Stretching zero-point energy of trifluorophosphine

Consider the 3 bonds of trifluorophosphine (SMILES FP(F)F), leaving out all other motion: 1, 2 and 3 are P–F (1.581 Å, a = 2.02 Å⁻¹). With Δrᵢ a bond's extension and aᵢ its Morse parameter, let xᵢ = aᵢΔrᵢ ∈ ℝ, pᵢ = −i∂/∂xᵢ and yᵢ = 1 − exp(−xᵢ). Wilson's kinetic matrix and B3LYP/def2-TZVPP force constants, rounded and without couplings under 0.4%, give symmetric matrices g and f. In cm⁻¹, H = p·gp + y·fy, with

p·gp = 5.84(p₁² + p₂² + p₃²) − 0.59(p₁p₂ + p₁p₃ + p₂p₃),
y·fy = 31100(y₁² + y₂² + y₃²) + 4400(y₁y₂ + y₁y₃ + y₂y₃).

Bound its lowest eigenvalue E. All claims are about this model, not about experiment.

Bounds, including any figure marked "at least" or "at most", are rounded outwards (lower ones down, upper ones up); within lower bounds, ε and d·η/2 are rounded up, and the bonds' energies down, while the full N is shrunk slightly. The percentages below come from the printed numbers.

Uncoupled, each bond would be a Morse oscillator with energy √(gᵢᵢfᵢᵢ) − gᵢᵢ/4, in all 3·424.714 = 1274.142. Since |2gᵢⱼpᵢpⱼ| ≤ ε(gᵢᵢpᵢ² + gⱼⱼpⱼ²) for ε = |gᵢⱼ|/√(gᵢᵢgⱼⱼ), and likewise for f, paying for the cross terms leaves the shares (0.898, 0.898, 0.898) of the gᵢᵢ and (0.858, 0.858, 0.858) of the fᵢᵢ. So E ≥ 3·372.77 = 1118.31, and with one quantum in bond 1 the next level is at least 1855.99.

Completing a square with any vector field F(x) gives p·gp ≥ div F − F·g⁻¹F. Take F = N(y − η) for a matrix N with diagonal d, so that div F = Σdᵢ(1 − yᵢ), and put η = f⁻¹d/2. What remains is a quadratic form, and

E ≥ tr N − d·η/2 whenever f − Nᵀg⁻¹N ⪰ 0.

For N = diag(421, 421, 421) that matrix has the pivots 587, 19.6, 14.8, and E ≥ 1263 − 3.75. The choice N = √(gf) makes the matrix vanish. Its trace is half the sum of the harmonic frequencies 842.1, 842.1, 863.4, which before their rounding is at least 1273.855. It has d = (424.62, 424.62, 424.62) and η = (0.00598, 0.00598, 0.00598), whose unrounded values give d·η/2 ≤ 3.810. A rounded version that passes the test exactly is N = [424.61, 3.55, 3.55; 3.55, 424.61, 3.55; 3.55, 3.55, 424.61], which gives 1270.020.

From above, take the product of exp(−bᵢ(1 − mᵢ)xᵢ + bᵢyᵢ), with b = (72.97, 72.97, 72.97) and means ⟨y⟩ = m = (0.006, 0.006, 0.006). Its energy is 635.38 (kinetic) + 635.47 (variances) + 3.83 (m·fm). Ritz's method multiplies it by polynomials in y. Each distance below is to the best opposite bound, 1270.057497 or 1270.057558, relative to the anharmonic correction 3.810.

method | bound | distance | time
N diagonal | ≥ 1259.25 | 284% | 20 ms
N full (9 entries) | ≥ 1270.045 | 0.33% | 1 ms
degree 0 (1 function) | ≤ 1274.7 | 122% | 20 ms
degree 2 (10 functions) | ≤ 1270.105 | 1.2% | 20 ms
degree 4 (35 functions) | ≤ 1270.05817 | 0.018% | 20 ms
degree 6 (84 functions) | ≤ 1270.057558 | 0.0016% | 20 ms

Temple's inequality, with the variance 0.03523 at degree 6 and the next level's bound 1855.99, gives E ≥ 1270.057497. That beats the full N. So 1270.057497 ≤ E ≤ 1270.057558 for trifluorophosphine, and the uncoupled value is too high by at least 4.0.

Relative to the diagonal, bonds 1 and 2 are coupled by −0.051 in g and 0.071 in f, and their y's have correlation −0.058 in the Ritz state. Ignoring it in every pair costs at most 11 from below (N diagonal) and at most 4.7 from above (a product).

Gaps and ratios use the printed bounds unless stated. Intermediate decimals and uncertified values are each rounded from full precision. The final lower bound is from Temple's inequality. The rounded N that is printed proves less.